Building the Kantorovich potential of three electrons on 11 sites of a simple cubic lattice

A finite lattice model has three electrons, at most one per site. The sites are A (0,0,0), B (1,0,0), C (2,0,0), D (1,1,0), E (2,1,0), F (0,2,0), G (1,2,0), H (1,0,1), J (2,0,1), K (3,0,1), L (1,2,1). The screened pair energy 120 exp(−r/2)/r is rounded to w = 73, 42, 29, 22, 18, 14, 10, 9, 8, 5 at squared distances r² = 1, 2, 3, 4, 5, 6, 8, 9, 10, 14. The mean occupations are ρ = A 0.15, B 0.4, C 0.3, D 0.55, E 0.4, F 0.1, G 0.2, H 0.35, J 0.3, K 0.05, L 0.2. A plan is a mixture of configurations (lists of occupied sites) with these means, and V is the least mean repulsion of any plan. No quantum state with these occupations has less.

The pair energies are
   B  C  D  E  F  G  H  J  K  L
A 73 22 42 18 22 18 42 18  8 14
B    73 73 42 18 22 73 42 18 18
C       42 73 10 18 42 73 42 14
D          73 42 73 42 29 14 42
E             18 42 29 42 29 29
F                73 14  9  5 42
G                   18 14  9 73
H                      73 22 22
J                         73 18
K                            10

Given any potential u on the sites, call a configuration's repulsion minus its sum of u its net energy. If c is the lowest of the 165 net energies, averaging gives V ≥ c + Σ u_i ρ_i. Start from the potential of ρ less the one unit of charge nearest the site (its own first), rounded: u = A 47, B 95, C 80, D 96, E 78, F 31, G 48, H 68, J 60, K 30, L 41. The lowest is BEF, with c = 78 − 95 − 78 − 31 = −126, so V ≥ −126 + 217.25 = 91.25.

If every lowest configuration has at most k electrons in a set S, but ρ(S) > k, raising u on S by δ gains δ(ρ(S) − k), until a fuller configuration ties. Each step scans many sets for an S with a large gain. It lists the configurations that are lowest, then one that ties with them soonest and its present net energy. A site written twice counts double, and is raised by 2δ.
1. S = ADEGH has ρ = 1.65 but gets 1 from BEF. CDH has 2 there, at 126 − 80 − 96 − 68 = −118, so δ = 8. Now u = (55, 95, 80, 104, 86, 31, 56, 76, 60, 30, 41), c = −134, V ≥ 96.45.
2. S = DEJ has ρ = 1.25 but gets at most 1 from BEF, CDH, CGH. ADJ has 2 there, at 89 − 55 − 104 − 60 = −130, so δ = 4. Now u = (55, 95, 80, 108, 90, 31, 56, 76, 64, 30, 41), c = −138, V ≥ 97.45.
3. S = CDEFGJKL has ρ = 2.1 but gets 2 from ADJ, BEF, CDH. CDL has 3 there, at 98 − 80 − 108 − 41 = −131, so δ = 7. Now u = (55, 95, 87, 115, 97, 38, 63, 76, 71, 37, 48), c = −152, V ≥ 98.15.
4. S = EGHJKL has ρ = 1.5 but gets 1 from ADJ, BEF, CDH, CDL. BEL has 2 there, at 89 − 95 − 97 − 48 = −151, so δ = 1. Now u = (55, 95, 87, 115, 98, 38, 64, 77, 72, 38, 49), c = −153, V ≥ 98.65.
5. S = DEG has ρ = 1.15 but gets 1 from ADJ, BEF, BEL, BGJ, CDH, CDL. BEG has 2 there, at 106 − 95 − 98 − 64 = −151, so δ = 2. Now u = (55, 95, 87, 117, 100, 38, 66, 77, 72, 38, 49), c = −155, V ≥ 98.95.
6. S = CEJK has ρ = 1.05 but gets 1 from ADJ, BEF, BEG, BEL, BGJ, CDH, CDL. AEJ has 2 there, at 78 − 55 − 100 − 72 = −149, so δ = 6. Now u = (55, 95, 93, 117, 106, 38, 66, 77, 78, 44, 49), c = −161, V ≥ 99.25.
7. S = DEFGHJKL has ρ = 2.15 but gets 2 from ADJ, AEJ, BEF, BEG, BEL, BGJ, CDH, CDL. DHK has 3 there, at 78 − 117 − 77 − 44 = −160, so δ = 1. Now u = (55, 95, 93, 118, 107, 39, 67, 78, 79, 45, 50), c = −163, V ≥ 99.4.
8. S = BDDEFGHJL has ρ = 3.05 but gets at most 3 from ADJ, AEJ, BEF, BEG, BEL, BGJ, CDH, CDL, DHK, EFH, EGH. DEJ has 4 there, at 144 − 118 − 107 − 79 = −160, so δ = 3. Now u = (55, 98, 93, 124, 110, 42, 70, 81, 82, 45, 53), c = −172, V ≥ 99.55.

The lowest configurations can now be mixed into ρ, and such a plan attains the bound:
probability | configuration | repulsion | sum of u
0.25 | CDH | 42 + 42 + 42 = 126 | 298
0.15 | ADJ | 42 + 18 + 29 = 89 | 261
0.15 | BEL | 42 + 18 + 29 = 89 | 261
0.1 | BEF | 42 + 18 + 18 = 78 | 250
0.1 | BGJ | 22 + 42 + 14 = 78 | 250
0.05 | BEG | 42 + 22 + 42 = 106 | 278
0.05 | CDL | 42 + 14 + 42 = 98 | 270
0.05 | DEJ | 73 + 29 + 42 = 144 | 316
0.05 | DHK | 42 + 14 + 22 = 78 | 250
0.05 | EGH | 42 + 29 + 18 = 89 | 261
Hence V = 0.25·126 + 0.15·89 + 0.15·89 + 0.1·78 + 0.1·78 + 0.05·106 + 0.05·98 + 0.05·144 + 0.05·78 + 0.05·89 = 99.55, which is 75.75 below the mean field, Σ_{i<j} w_ij ρ_i ρ_j ≈ 175.3. Relative to that 75.75, the gap was 11% initially, 2.8% after step 2, 1.2% after step 4, 0.40% after step 6 and 0.20% after step 7.

An error in the potential leaves the bound valid, at this price:
change | a lowest configuration | change in c | change in Σ u_i ρ_i | loss
u_D + 5 | ADJ | −5 | 2.75 | 2.25
u_D − 5 | BEF | 0 | −2.75 | 2.75
u_E + 5 | BEF | −5 | 2 | 3
u_E − 5 | ADJ | 0 | −2 | 2
u_C + 5 | CDH | −5 | 1.5 | 3.5
u_C − 5 | ADJ | 0 | −1.5 | 1.5
u_G + 5 | BEG | −5 | 1 | 4
u_G − 5 | ADJ | 0 | −1 | 1